Stability against breakup of charges (+2, −2, −3, +3) of masses (3, 1.5, 1.5, 1)

Four point charges move in continuous three-dimensional space, with H = Σ pᵢ²/2mᵢ + Σᵢ<ⱼ qᵢqⱼ/rᵢⱼ and ħ = 1. Particles 1 to 4 have charges +2, −2, −3, +3 and masses 3, 1.5, 1.5, 1. E is the bottom of the spectrum, at zero total momentum. Labels such as 12 name groups of particles. Is there a bound state, and by how much?

All bounds are rounded outwards (lower ones down, upper ones up), with T and the required −V rounded up. Percentages come from the printed numbers and, except the first trial function's, are rounded down.

By the HVZ theorem the continuum starts at the lowest breakup into two fragments. A trial energy proves binding only against lower bounds on those. A fragment with no attraction counts as 0, and a pair with attraction −g/r and ν = 1/mᵢ + 1/mⱼ has −g²/(2ν). Triples are bounded below by a verified local energy (Barta) or by their pairs. Upper bounds come from Gaussians or from their own breakups. Rounded outwards:
12: g = 4, ν = 1, energy −8
13: g = 6, ν = 1, energy −18
24: g = 6, ν = 5/3, energy −10.8
34: g = 9, ν = 5/3, energy −24.3
123: [−18.024, −18.000], not shown to be below its pair 13
124: [−10.815, −10.800], not shown to be below its pair 24
134: [−25.360, −25.213], at least 3.7% below its pair 34
234: [−24.346, −24.300], not shown to be below its pair 34

The breakups are:
fragments | their charges | energy
12 + 34 | 0, 0 | −32.3
13 + 24 | −1, +1 | −28.8
134 + 2 | +2, −2 | [−25.360, −25.213]
234 + 1 | −2, +2 | [−24.346, −24.300]
123 + 4 | −3, +3 | [−18.024, −18.000]
124 + 3 | +3, −3 | [−10.815, −10.800]
14 + 23 | +5, −5 | 0
The lowest is 12 + 34.

A first trial function is exp(−Σ aᵢⱼrᵢⱼ²), with a₁₂ = 4.5, a₁₃ = 0.069, a₂₄ = 0.025, a₃₄ = 8.2 and the rest zero. Its kinetic energy is (3/2)Σaν ≈ (3/2)(4.5 × 1 + 0.069 × 1 + 0.025 × 5/3 + 8.2 × 5/3) ≈ 27.4. Each ⟨1/r⟩ is √(8/(πΩ)), where Ω is the pair's resistance in a network of conductances aᵢⱼ: Ω₁₂ = 0.2213, Ω₁₃ = 10.66, Ω₁₄ = 10.72, Ω₂₃ = 10.77, Ω₂₄ = 10.82, Ω₃₄ = 0.1217. The potential energy is −4 × 3.392 − 6 × 0.4888 + 6 × 0.4874 + 6 × 0.4863 − 6 × 0.4851 − 9 × 4.574 ≈ −54.7. The total, about −27.3, is 15% short of −32.300.

Sums of such Gaussians, with every aᵢⱼ locally optimized as a random search adds terms, under a growing cap on their widths, give in ball arithmetic the upper bounds U. Margins are relative, and rounded down.
Gaussians | U | margin below −32.300 | seconds
1 | −27.3 | −15.5% | 0.08
3 | −31.2 | −3.41% | 0.3
8 | −32.1 | −0.620% | 0.7
20 | −32.289 | −0.0341% | 1.7
60 | −33.040 | 2.29% | 3.5
200 | −33.072 | 2.39% | 13

U first passes −32.300 with 60 Gaussians. The system is bound, by at least 0.772. A separate splitting of H into triples gives E ≥ −36.39, so the binding energy is at most 4.09.

In the last trial state (⟨1/r⟩ is rounded so as to raise the energy, and ⟨r⟩ is uncertified):
pairs | qᵢqⱼ | ⟨1/r⟩ | ⟨r⟩ | ⟨r⟩ of the pair alone
12 | −4 | 3.2863 | 0.454 | 0.375
13 | −6 | 3.8312 | 0.467 | 0.250
14 | +6 | 2.3136 | 0.582 | –
23 | +6 | 2.1097 | 0.627 | –
24 | −6 | 2.6178 | 0.587 | 0.417
34 | −9 | 4.5382 | 0.350 | 0.278
Its potential energy is thus V ≤ −66.143, and its kinetic energy is found to be T ≤ 12.365/m₁ + 7.2134/m₂ + 17.362/m₃ + 12.568/m₄. For other masses the same state, best dilated, gives E ≤ −V²/(4T). That proves binding if it's below each breakup whose fragments don't have opposite charges, since a 1/r tail binds any that do. For example:
change | T | E ≤ | those breakups ≥ | verdict
m₁ × 0.8 | 34.104 | −32.07 | −31.69 (12 + 34) | bound
m₁ × 1.25 | 32.249 | −33.91 | −32.88 (12 + 34) | bound
m₂ × 0.8 | 34.276 | −31.90 | −31.16 (12 + 34) | bound
m₂ × 1.25 | 32.112 | −34.05 | −33.54 (12 + 34) | bound
m₃ × 0.8 | 35.967 | −30.40 | −30.10 (12 + 34) | bound
m₃ × 1.25 | 30.759 | −35.55 | −34.42 (12 + 34) | bound
m₄ × 0.8 | 36.216 | −30.20 | −29.14 (12 + 34) | bound
m₄ × 1.25 | 30.560 | −35.78 | −35.62 (12 + 34) | bound
At the original masses it's enough that −V ≥ 65.370 > √(4 × 33.074 × 32.300). The repulsions add up to at most 26.54 and can only raise thresholds, so they could all be 2.9% stronger.

Suppose that only one level of the trial state's symmetry lay below ρ = −32.300, which isn't proved. With the state's variance of 47.6 and ρ − U ≥ 0.772, Temple's inequality would give E ≥ −33.0725 − 47.6/0.772 ≥ −94.8, no better than −36.39. A further calculation, which weights the residual by the inverse kinetic energy (Lehmann and Goerisch), would give −33.206. Without the hypothesis, this shows only that some level lies between that value and ρ.